The 5dσ level of LiH³⁺ at R = 15 bohr

An electron in ℝ³ has H = −½Δ − 3/r_A − 1/r_B in atomic units, with A and B fixed 15 apart. In ξ = (r_A+r_B)/15 and η = (r_B−r_A)/15, 5dσ has axial angular momentum m = 0, 2 nodes in ξ and 2 nodes in η. We enclose the 5dσ eigenvalue E.

Bounds are rounded outwards (lower ones down, upper ones up). Gaps and percentages come from the printed numbers, unless stated otherwise.

At R = 0 the level is the 5d state of charge 4, at −8/25. 3sσ, 4pσ and 5dσ never cross, so at large R they end at −1/2 (n = 3 on A), −9/32 (n = 4 on A) and −9/50 (n = 5 on A), 5dσ with parabolic numbers n₁ = 2, n₂ = 2.

With E = −(2/225)p², 2r_Ar_B(H−E) splits into
X = −∂(ξ²−1)∂ + p²(ξ²−1) − 60ξ on ξ > 1 and Y = −∂(1−η²)∂ + p²(1−η²) − 30η on |η| < 1.
Let α be X's third eigenvalue, and β Y's third. Both grow with p, and they cancel at the p of 5dσ. So any p and λ with α ≥ λ ≥ −β prove E ≥ −(2/225)p², and the reverse inequalities prove the reverse.

For a lower bound take p = 5.23 and λ = −23.5, and put ν = 60/2p = 3000/523 and x = 10.46(ξ−1). Expand in Laguerre functions, f = e^(−x/2) Σ cₖLₖ(x). X is the diagonal 20.92(k+1/2) − ν(ν−1) − 60, plus D†D with D = x d/dx + x/2 − 2477/523. D†D is a sum of squares that link neighbouring k. Dropping the squares that reach k ≥ 5 can only lower X + 23.5. It leaves a diagonal tail ≥ 51.3 and this form, exact in the proof and rounded here:
−53.21c₀² − 32.29c₁² − 11.37c₂² + 9.553c₃² + 30.47c₄² + (4.736c₀ + c₁)² + (3.736c₁ + 2c₂)² + (2.736c₂ + 3c₃)² + (1.736c₃ + 4c₄)².
Gaussian elimination, here and below on the exact form, gives the pivots −30.8 (c₀), −16.6 (c₁), 3.48 (c₂), 2.22 (c₃), 24.8 (c₄). Each negative one counts an eigenvalue under λ, and with 2 negative pivots, α ≥ −23.5.

On series Σ (2l+1)uₗPₗ(η) of Legendre polynomials, Y − 23.5 has the form Σ [(2l+1)(l²+l−53.5)uₗ² + 30(l+1)(uₗ−uₗ₊₁)² + 27.3529(l+1)(l+2)(uₗ−uₗ₊₂)²/(2l+3)]. Dropping the squares that reach l ≥ 10 leaves a tail ≥ 56.5 and this symmetric 10×10 band matrix:
l | diagonal | to l+1 | to l+2 | pivot
0 | −5.265 | −30 | −18.24 | −5.26
1 | −31.68 | −60 | −32.82 | 139
2 | −22.37 | −90 | −46.89 | 26.9
3 | 13.11 | −120 | −60.78 | −230
4 | 89.99 | −150 | −74.60 | 299
5 | 220.7 | −180 | −88.37 | 214
6 | 417.2 | −210 | −102.1 | 211
7 | 691.7 | −240 | −115.8 | 250
8 | 926.6 | −270 | – | 296
9 | 1079 | – | – | 352
With 2 negative pivots, β ≥ 23.5 and E ≥ −(2/225)(5.23)² ≥ −0.2432.

For an upper bound keep every square, but set the coefficients with k ≥ 5 or l ≥ 10 to zero, which can only raise α and β. At p = 5.2, λ = −23.7 and ν = 75/13, X + 23.7 gives
−53.41c₀² − 32.61c₁² − 11.81c₂² + 8.985c₃² + 29.79c₄² + (4.769c₀ + c₁)² + (3.769c₁ + 2c₂)² + (2.769c₂ + 3c₃)² + (1.769c₃ + 4c₄)² + (0.7692c₄)²,
with pivots −30.7 (c₀), −16.7 (c₁), 3.26 (c₂), −0.0319 (c₃), 1618 (c₄), so α < −23.7. Y − 23.7 gives Σ [(2l+1)(l²+l−53.7)uₗ² + 30(l+1)(uₗ−uₗ₊₁)² + 27.04(l+1)(l+2)(uₗ−uₗ₊₂)²/(2l+3)]:
l | diagonal | to l+1 | to l+2 | pivot
0 | −5.673 | −30 | −18.03 | −5.67
1 | −32.65 | −60 | −32.45 | 126
2 | −24.12 | −90 | −46.35 | 23.3
3 | 10.64 | −120 | −60.09 | −279
4 | 86.80 | −150 | −73.75 | 278
5 | 216.7 | −180 | −87.36 | 201
6 | 412.6 | −210 | −100.9 | 186
7 | 686.4 | −240 | −114.5 | 170
8 | 1050 | −270 | – | 45.2
9 | 1516 | – | – | −5035
With 3 negative pivots, β < 23.7 and E < −0.2403.

Keeping N Laguerre and L Legendre terms, and tuning p, gives these bounds on E. The spreads are the distances between the two bounds on α, and on β, at the true p.
N | L | α spread | β spread | lower | upper | gap/(−E) | time
0 | 0 | – | – | −0.744 | none | – | 6 ms
4 | 4 | 0.4 | 35 | −0.419 | −0.195 | 93% | 8 ms
4 | 6 | 0.4 | 17 | −0.319 | −0.221 | 41% | 8 ms
4 | 8 | 0.4 | 3 | −0.254 | −0.238 | 6.6% | 9 ms
5 | 10 | 0.002 | 0.2 | −0.24201 | −0.24127 | 0.31% | 9 ms
5 | 12 | 0.002 | 0.002 | −0.241376 | −0.241358 | 0.0075% | 8 ms
6 | 14 | 4×10⁻⁷ | 1×10⁻⁵ | −0.241361930 | −0.241361872 | 2.4×10⁻⁵% | 8 ms
6 | 16 | 4×10⁻⁷ | 4×10⁻⁸ | −0.2413618781 | −0.2413618762 | 7.9×10⁻⁷% | 8 ms
The first row, with no squares, solves 10p + 30/p − 900/p² = 84. With long cuts but one whole group of squares omitted, the bound is −0.388 without 30(1−η) (61% too low), −0.376 without p²(1−η²) (56% too low) and −0.283 without D†D (17% too low).

Uncertified, the eigenfunctions of X and Y for 5dσ have ⟨ξ⟩ = 1.529, ⟨ξ²⟩ = 2.532, ⟨η⟩ = 0.471 and ⟨η²⟩ = 0.336. So ⟨1/r_A⟩ = (2/15)(1.529 + 0.471)/(2.532 − 0.336) = 0.121, ⟨1/r_B⟩ = (2/15)(1.529 − 0.471)/(2.532 − 0.336) = 0.0642. Their unrounded values give ⟨−½Δ⟩ = 0.187 and, by the virial theorem, dE/dR = 0.0036.

Going through the components of 5d, cuts that reach a gap of 0.01% before rounding give:
level | ξ, η nodes | p | N | L | E
5dσ | 2, 2 | 5.2 | 5 | 12 | [−0.24138, −0.24135]
5dπ | 2, 1 | 5.1 | 5 | 11 | [−0.23374, −0.23373]
5dδ | 2, 0 | 5.1 | 5 | 9 | [−0.22824, −0.22823]
This proves 5dσ < 5dπ < 5dδ.